Exactly solvable pieces for the spin-1 Heisenberg model on a bond-depleted face-centred cubic lattice, J = (−3/4, 1, 1)

Spins 1 sit on an infinite face-centred cubic lattice with 1/3 of its bonds removed. Its 3D cell has four sites (A1, A2, B1, B2), and B1(1,−1,0) is B1 shifted by (1,−1,0) cells. Each cell's 16 bonds form three symmetry classes:
class 1, J₁ = −3/4: A1–B1, A1–B1(1,−1,0), A1–B2, A1–B2(−1,−1,0), A2–B1(0,0,1), A2–B1(1,−1,1), A2–B2, A2–B2(−1,−1,0) (making separate nets)
class 2, J₂ = 1: A1–A1(1,0,0), A1–A1(0,1,0), A2–A2(1,0,0), A2–A2(0,1,0) (making sheets)
class 3, J₃ = 1: B1–B1(1,0,0), B1–B1(0,1,0), B2–B2(1,0,0), B2–B2(0,1,0) (making sheets)
H = Σ J Sᵢ·Sⱼ counts each bond once, with ħ = 1. Bound the ground-state energy per site, e.

Decimal bounds are rounded outwards (lower ones down, upper ones up). Gaps and percentages come from the printed numbers.

Let cₖ be the mean of ⟨S·S⟩ over class k. The classes have 2, 1 and 1 bonds per site, so e = −(3/2)c₁ + c₂ + c₃. An operator inequality on a small piece, averaged over its symmetry copies, constrains c₁, c₂ and c₃ in any state. Minimizing e under such constraints gives a lower bound. A piece's sites are numbered as listed, and a sum of spins shares its letter with its quantum number.

Single bonds allow −2 ≤ c₁, c₂, c₃ ≤ 1, so e ≥ −11/2, with the optimum c = (1, −2, −2).

Stars.
(a) On the four-arm star {A1, A1(1,0,0), A1(−1,0,0), A1(0,1,0), A1(0,−1,0)}, K = S₂+S₃+S₄+S₅ and T = S₁+K give S₁·K = (1/2)T(T+1) − (1/2)K(K+1) − 1, with minimum −5 at (K, T) = (4, 3) (next −4 at (3, 2), then −3 at (2, 1)). Its four bonds of class 2 give 4c₂ ≥ −5, which the last optimum's −8 violates.
(b) The four-arm star {B1, B1(1,0,0), B1(−1,0,0), B1(0,1,0), B1(0,−1,0)} has the levels of (a). Its four bonds of class 3 give 4c₃ ≥ −5, which the last optimum's −8 violates.
By c₁ ≤ 1, (a) and (b), e = (3/2)(−c₁) + (1/4)(4c₂) + (1/4)(4c₃) ≥ −3/2 − 5/4 − 5/4 = −4, now at c = (1, −5/4, −5/4).

Complete multipartite pieces.
(c) On the square {A1, A1(1,1,0), A1(1,0,0), A1(0,1,0)} (opposite corners first), K = S₁+S₂, L = S₃+S₄ and T = K+L give K·L = (1/2)T(T+1) − (1/2)L(L+1) − (1/2)K(K+1), with minimum −6 at (K, L, T) = (2, 2, 0) (next −5 at (2, 2, 1)). Its four bonds of class 2 give 4c₂ ≥ −6, which the last optimum's −5 satisfies.
They gain nothing, as c = (1, −5/4, −5/4) still satisfies all 11 inequalities kept for these pieces. The others aren't listed here.

Trial states give upper bounds.
Put the whole cell up, reversing with each step along the first or second axis. Then 0 of 8, 4 of 4 and 4 of 4 bonds are antiparallel, so c = (1, −1, −1) and e ≤ −7/2 = −3.5.
On each antiparallel bond, with i up and j down, now apply exp(−2iθ SˣᵢSʸⱼ), and write s = sin θ, u = cos θ. These gates commute, and a partner of spin S shortens a site's mean spin by u^(2S). Summing 2S over a site's partners gives m = 8. With g = uᵐ⁻¹, a gated bond's ⟨S·S⟩ is multiplied by gᵢgⱼ + s(gᵢ + gⱼ), and any other's by u^(2S) for each partner that its ends don't share:
  c₁ = u¹⁶
  c₂ = −u¹⁴ − 2su⁷
  c₃ = −u¹⁴ − 2su⁷
At s = 0.08, c ≈ (0.9499, −1.1125, −1.1125) and e ≤ −3.6498.

Each row keeps the pieces above it, except in the last column. Gaps run from the exact fractions above to the −3.6498 of the gated state, relative to its magnitude.
pieces added | inequalities kept for these pieces (the strongest for each left side) | e ≥ | gap | e ≥ from these and single bonds
single bonds | 6 | −5.5000 | 51% | −5.5000
stars | 13 | −4.0000 | 9.6% | −4.0000
complete multipartite pieces | 11 | −4.0000 | 9.6% | −4.5000
The last column also rests on:
  4c₃ ≥ −6, from equal weights on the square {B1, B1(1,1,0), B1(1,0,0), B1(0,1,0)} (opposite corners first)
  for complete multipartite pieces, e = (3/2)(−c₁) + (1/4)(4c₂) + (1/4)(4c₃) ≥ −3/2 − 3/2 − 3/2 = −9/2
Of the inequalities kept in all rows together, 20 aren't printed above, as no bound in the table needs them.

So −4.0000 ≤ e ≤ −3.6498. The gated state leaves slack 0.0501 in c₁ ≤ 1, 0.5500 in (a) and 0.5500 in (b). Multiplied by 3/2, 1/4 and 1/4, that is 21%, 39% and 39% of the gap of 0.3502 (99% in all, owing to rounding). With e ≤ −3.6498, single bonds and the lettered inequalities force c₁ ≥ 0.766; −1.250 ≤ c₂ ≤ −0.899; −1.250 ≤ c₃ ≤ −0.899.